Barta bounds for the 4fπ level of NH⁷⁺ at R = 3

An electron in ℝ³ has H = −½Δ − 7/r_A − 1/r_B in atomic units, with A and B fixed 3 apart. With ξ = (r_A+r_B)/3 and η = (r_B−r_A)/3, 4fπ is ρe^(iφ)f(ξ)g(η), in cylindrical ρ and φ, where f has no node and g has 2 nodes. We enclose its energy E without any integral.

Bounds are rounded outwards (lower ones down, upper ones up). Gaps come from the printed bounds.

For E = −(2/9)p², 2r_Ar_B(H−E) acts on fg as the sum of
X = −(ξ²−1)∂² − 4ξ∂ + p²(ξ²−1) − 24ξ and Y = −(1−η²)∂² + 4η∂ + p²(1−η²) − 18η.
X's lowest eigenvalue α and Y's third β grow with p and cancel at 4fπ, so α + β ≥ 0 at some p proves E ≥ −(2/9)p². Barta's inequality, applied between the nodes, keeps them within the ranges of Xf/f and Yg/g for trial functions with the right numbers of nodes. These ratios have poles unless Xf and Yg vanish at the nodes.

From below, take p = 3, t = (ξ−1)/(ξ+1) in [0,1), and f = (ξ+1)^(2) e^(−3ξ)h(t). Then Xf/f has the term (6×4 − 24)ξ = 0, and the rest is −16 − 6t − [t(1−t)²h″ + (2 − 10t − 4t²)h′]/h. Put h = exp(∫v dt) with v = 0.5269. That makes the rest
−17.0538 − 1.0086t + 2.6628t² − 0.2776t³,
whose turning and end values are −17.0538 at t = 0, −17.1513 at 0.20 and −15.6772 at 1. So α ≥ −17.152.
Put g = (η−0.2512)(η−0.7963)exp(∫v dη) with v = ℓ + (η−0.2512)(η−0.7963)(−0.1424 + 0.0694η), where ℓ ≈ 2.3029 + 0.2700η has the least degree that makes Yg vanish at 0.2512 and 0.7963. Then Yg/g = 9 − 18η − 9η² − (1−η²)(5.6062 + 1.5398η − 0.5827η² + 0.1294η³ + 0.1064η⁴ − 0.0299η⁵ + 0.0048η⁶) + 4η(2.2744 + 0.4331η − 0.2151η² + 0.0694η³) − (−13.8227 − 10.4924η − 1.1008η² + 0.7150η³ − 0.2776η⁴), the last bracket coming from differentiating the factor (η−0.2512)(η−0.7963). That is
17.2165 + 0.0504η + 0.0220η² − 0.1650η³ − 0.1339η⁴ + 0.1592η⁵ + 0.1016η⁶ − 0.0299η⁷ + 0.0048η⁸,
whose turning and end values are 17.1962 at η = −1, 17.1961 at −0.98, 17.2060 at −0.53, 17.2059 at −0.42, 17.2288 at 0.34, 17.2046 at 0.83 and 17.2259 at 1. So β ≥ 17.196, α + β ≥ 0.044, and E ≥ −(2/9)(3)² ≥ −2.0000. Here and below, coefficients are shown rounded, but each step and value uses the exact ones.

From above, take p = 2.95, and f = (ξ+1)^(2.067) e^(−2.95ξ)h(t). Then Xf/f has the term (5.9×4.067 − 24)ξ ≤ −0.0047, and the rest is −16.329 − 6.339t − [t(1−t)²h″ + (2 − 9.666t − 4.134t²)h′]/h. Put h = exp(∫v dt) with v = 0.46. That makes the rest
−17.249 − 2.105t + 2.325t² − 0.212t³,
whose turning and end values are −17.249 at t = 0, −17.747 at 0.48 and −17.241 at 1. Adding the ξ term's −0.0047, α ≤ −17.24.
Put g = (η−0.249)(η−0.795)exp(∫v dη) with v = ℓ + (η−0.249)(η−0.795)(−0.132 + 0.058η), where ℓ ≈ 2.304 + 0.233η has the least degree that makes Yg vanish at 0.249 and 0.795. Then Yg/g = 8.703 − 18η − 8.703η² − (1−η²)(5.573 + 1.355η − 0.558η² + 0.117η³ + 0.081η⁴ − 0.022η⁵ + 0.003η⁶) + 4η(2.278 + 0.382η − 0.193η² + 0.058η³) − (−13.929 − 10.353η − 0.974η² + 0.649η³ − 0.232η⁴)
= 17.058 + 0.111η − 0.070η² − 0.181η³ − 0.175η⁴ + 0.140η⁵ + 0.078η⁶ − 0.022η⁷ + 0.003η⁸,
whose turning and end values are 16.847 at η = −1, 17.079 at 0.31 and 16.941 at 1. So β ≤ 17.08, α + β ≤ −0.16, and E ≤ −(2/9)(2.95)² ≤ −1.933.

At p = 3, α's floor −17.152 becomes −22.00 without the coefficient 0.5269. At p = 3, β's floor 17.196 becomes 14.42 with the node 0.2512 at 0.2012, 10.87 with the node 0.2512 at 0.3012, 2.91 with the node 0.7963 at 0.7463, 6.67 with the node 0.7963 at 0.8463, 15.91 without the coefficient −0.1424 and 16.57 without the coefficient 0.0694. Without (ξ+1)^(2), Xf/f would fall like −12ξ and give no bound.

Tuning p, the nodes and the polynomials in the two exponents, of the listed degrees in t and η, gives these bounds on E. It starts from a fit to the finite-difference results below. The slack is how far the floors lie under α and β at the true p.
degrees | lower | upper | gap/(−E) | slack under α, β | time
0, 2 | −2.52 | −1.83 | 35% | 5, 0.7 | 90 ms
0, 3 | −2.43 | −1.84 | 30% | 5, 0.09 | 0.1 s
1, 4 | −1.995 | −1.960 | 1.8% | 0.02, 0.005 | 0.1 s
1, 5 | −1.994 | −1.960 | 1.7% | 0.02, 0.0007 | 0.2 s
2, 6 | −1.9920 | −1.9909 | 0.055% | 0.006, 0.0004 | 0.1 s
3, 8 | −1.991269 | −1.991199 | 0.0035% | 8×10⁻⁵, 1×10⁻⁵ | 0.2 s
4, 10 | −1.9912602 | −1.9912570 | 0.00016% | 2×10⁻⁵, 1×10⁻⁶ | 0.3 s

Finite differences, uncertified, give E ≈ −1.99126 and α = −β ≈ −17.18, with g vanishing at η ≈ 0.251 and 0.796.